Diffusion coefficient of a generalized exclusion process with up to 3 particles a site

Each site of an infinite chain holds 0 to 3 particles. Strings of adjacent sites change at these rates:
10 ⇌ 01: 4 both ways
11 ⇌ 02: 1 both ways
12 ⇌ 03: 2 forward, 1 back
20 ⇌ 11: 1 both ways
21 ⇌ 12: 1 both ways
22 ⇌ 13: 6 forward, 3 back
30 ⇌ 21: 1 forward, 2 back
31 ⇌ 22: 3 forward, 6 back
32 ⇌ 23: 4 both ways
In equilibrium the sites are independent, and 0, 1, 2, 3 have probabilities 1/23, 2/23, 4/23, 16/23. Particles are conserved, so there is no gap: if nothing else is conserved, hydrodynamics predicts that a wave of small wave number k relaxes at the rate Dk². Bound the Green–Kubo coefficient D.

Bounds are rounded outwards (lower ones down, upper ones up). Percentages come from the printed bounds, and the one after “at least” is rounded down.

The density is 58/23, and the particle number's variance per site is χ = 362/529. By the Varadhan–Spohn formula, Dχ is the infimum of ΣPc(d + δG)². The sum is over the forward moves, of probability P, rate c and particle displacement d, and δG is the change in any weighted count G of local patterns. G = 0 gives Dχ ≤ (2/529)(4) + (4/529) + (8/529)(2) + (4/529) + (8/529) + (16/529)(6) + (16/529) + (32/529)(3) + (64/529)(4) = 504/529, so D ≤ 252/181.

Upper bounds. Let N count a pattern, with * for any site. Scaling one count optimally removes b²/A, where b = ΣPc·d·δG and A = ΣPc·δG². For G = N(23) − N(32), the flux Pc, in units of 1/279841, splits by (d, δG) as (1, −1): 41600, (1, 0): 175992, (1, 1): 44672, (1, 2): 4352. The distinct gains from a pattern of up to 2 sites that contains no 0, alone or less its mirror image:
G | b | A | D ≤
N(12) | 16/12167 | 0.1561 | 1.393
N(13) | 192/12167 | 0.4391 | 1.392
N(23) | 256/12167 | 0.4624 | 1.391
N(12) − N(21) | 32/12167 | 0.2981 | 1.393
N(13) − N(31) | 384/12167 | 0.3321 | 1.388
N(23) − N(32) | 512/12167 | 0.3705 | 1.386
Together, N(23) − N(32) and N(13) − N(31) have A = [[103680/279841,−80768/279841], [−80768/279841,92928/279841]] and b = (512/12167, 384/12167). The weights −A⁻¹b = (−0.581, −0.600) remove b·A⁻¹b, and give D ≤ 1.329.

Lower bounds. Take other reversible rates a, of either sign, on the same moves, such that forward minus backward rates in a window equal h(window less its last site) − h(window less its first). Then ΣPa·δG = 0 for every G, and Cauchy–Schwarz gives Dχ ≥ (ΣPad)²/Σ(Pa²/c).
With each rule padded to 2 sites, take a = −2 for 10→01, −3 for 11→02, 4 for 12→03, −3 for 20→11, 3 for 21→12, 8 for 22→13, 2 for 30→21, 4 for 31→22, 5 for 32→23. Then h = −2[1] − 3[2] + 2[3], where brackets test a pattern. So Dχ ≥ (636/529)²/(3046/1587), and D ≥ 1.100.

Optimizing over all patterns, or all such rates, within a window:
sites | independent choices of a | D ≥ | D ≤ | seconds
2 | 3 | 1.101 | 1.329 | <0.01
3 | 3 | 1.101 | 1.318 | 0.1
4 | 24 | 1.283 | 1.315 | 1
5 | 78 | 1.289 | – | 1

So 1.289 ≤ D ≤ 1.315, a width of 2.0% of the upper bound. The uncorrelated estimate G = 0 is too high by at least 5.8%. With the same rates at other densities (a on 4 sites, G on 3):
density | bound from G = 0 | D ≥ | D ≤
282/943 | 1.659 | 1.550 | 1.578
90/73 | 0.8532 | 0.6074 | 0.6652
1374/475 | 2.617 | 2.602 | 2.608
35658/12007 | 3.468 | 3.466 | 3.468